Temple and Lehmann bounds for a power plus a logarithm in the s wave

In the continuum in three dimensions, H = −∇² + V(r) (ħ = 1, mass ½), with V(r) = ln r − 0.2/r. Bound the lowest level E with ℓ = 0, using N-term polynomials in r times r e^(−0.8r) or in r² times r e^(−0.2r²) as reduced radial functions. Errors are relative to the kinetic energy.

Bounds are rounded outwards (lower ones down, upper ones up), and Temple's parameter ρ is rounded down. Errors and the gap come from the printed numbers.

Temple's bound, E ≥ ⟨H⟩ − σ²/(ρ − ⟨H⟩) with σ² = ⟨H²⟩ − ⟨H⟩², follows from (H − E)(H − ρ) ≥ 0. It needs a ρ above ⟨H⟩ and no higher than the rest of this sector's spectrum. Interval arithmetic shows V ≥ 2.0043 − 2.93/r. That Coulomb potential, a constant plus −b/r with b = 2.93, adds −b²/(2n + 2)² to that constant for n nodes. It therefore has its second level at 2.0043 − (2.93/4)² ≈ 1.4677, so take ρ = 1.46. For reference, node counting gives 0.901071798 < E < 0.901071799, with a kinetic energy near 0.574. The tables give the N-term Ritz upper bound, that state's variance and Temple bound, and Lehmann's lower bound. Brackets give errors from the middle of the node count's interval.

For u = r e^(−0.8r), Hu/u = 1.4/r − 0.64 + ln r. ⟨1/r⟩ = 4/5 = 0.8 and ⟨ln r⟩ ≈ 0.452781, so ⟨H⟩ ≈ 0.932781. The square is 1.96/r² − 1.792/r + 0.4096 + ln²(r) + 2.8 ln(r)/r − 1.28 ln r, so ⟨H²⟩ ≈ 2.50880 − 1.43360 + 0.40960 + 0.59994 − 0.10577 − 0.57956 ≈ 1.3994 and σ² ≈ 0.5293. Temple subtracts 0.5293/0.5272 ≈ 1.004.
With u normalized and ru added, the matrices of 1, H and H² are S ≈ [[1, 1.875], [1.875, 4.6875]], H ≈ [[0.932781, 1.67396], [1.67396, 5.48178]] and G ≈ [[1.39941, 0.623984], [0.623984, 8.68561]]. From the unrounded entries, Ritz's equation is λ² − 3.05223λ + 1.97218 ≈ 0. Lehmann's bound, the best Temple bound in the span, is the root below ρ of det(G − ρH − λ(H − ρS)), here λ² − 10.3669λ + 7.95728 ≈ 0.
N | Ritz | its σ² | its Temple bound | Lehmann
1 | 0.933 (5.6%) | 0.5293 | −0.072 (170%) | −0.072 (170%)
2 | 0.929 (4.9%) | 0.350 | 0.269 (110%) | 0.834 (12%)
3 | 0.9052 (0.72%) | 0.0453 | 0.823 (14%) | 0.888 (2.3%)
4 | 0.90120 (0.022%) | 0.00108 | 0.8992 (0.33%) | 0.90045 (0.11%)
6 | 0.9010789 (0.0012%) | 0.000157 | 0.90079 (0.049%) | 0.90081 (0.046%)
8 | 0.90107276 (0.00017%) | 0.000381 | 0.90039 (0.12%) | 0.90084 (0.040%)
At N = 8 (0.2 s), the Ritz state's innermost 1% of probability carries 98% of σ², and its outermost 1% carries under 1%. The node count's ρ = 1.775 would take Lehmann's bound to 0.90095 (0.021%).

For u = r e^(−0.2r²), Hu/u = −0.2/r + 1.2 − 0.16r² + ln r. ⟨1/r⟩ = 0.4√10/√π ≈ 0.713650, ⟨r²⟩ = 15/4 = 3.75 and ⟨ln r⟩ ≈ 0.476390, so ⟨H⟩ ≈ 0.933660. The square is 0.04/r² − 0.48/r + 1.44 + 0.064r − 0.384r² + 0.0256r⁴ + ln²(r) − 0.4 ln(r)/r + 2.4 ln r − 0.32r² ln r, so ⟨H²⟩ ≈ 0.03200 − 0.34255 + 1.44000 + 0.11418 − 1.44000 + 0.60000 + 0.46065 − 0.04840 + 1.14334 − 0.97167 ≈ 0.98755 and σ² ≈ 0.11583. Temple subtracts 0.11583/0.52634 ≈ 0.2201.
Adding r²u gives S ≈ [[1, 3.75], [3.75, 23.4375]], H ≈ [[0.93366, 3.42964], [3.42964, 32.1938]] and G ≈ [[0.987553, 3.44518], [3.44518, 55.7858]]. From the unrounded entries, Ritz's equation is λ² − 3.02444λ + 1.95153 ≈ 0. Lehmann's is λ² − 3.28845λ + 1.84077 ≈ 0.
N | Ritz | its σ² | its Temple bound | Lehmann
1 | 0.934 (5.7%) | 0.116 | 0.713 (33%) | 0.713 (33%)
2 | 0.934 (5.7%) | 0.115 | 0.715 (32%) | 0.715 (32%)
3 | 0.9078 (1.2%) | 0.0596 | 0.799 (18%) | 0.812 (16%)
4 | 0.9072 (1.1%) | 0.0560 | 0.805 (17%) | 0.814 (15%)
6 | 0.9035 (0.42%) | 0.0375 | 0.836 (11%) | 0.842 (10%)
8 | 0.9024 (0.23%) | 0.0285 | 0.851 (8.7%) | 0.855 (8.0%)
At N = 8 (0.6 s), the Ritz state's innermost 1% of probability carries 68% of σ², and its outermost 1% carries 2%.

With ρ = 1.46, the tables give at best 0.90084 ≤ E ≤ 0.90107276, a gap of 0.041%.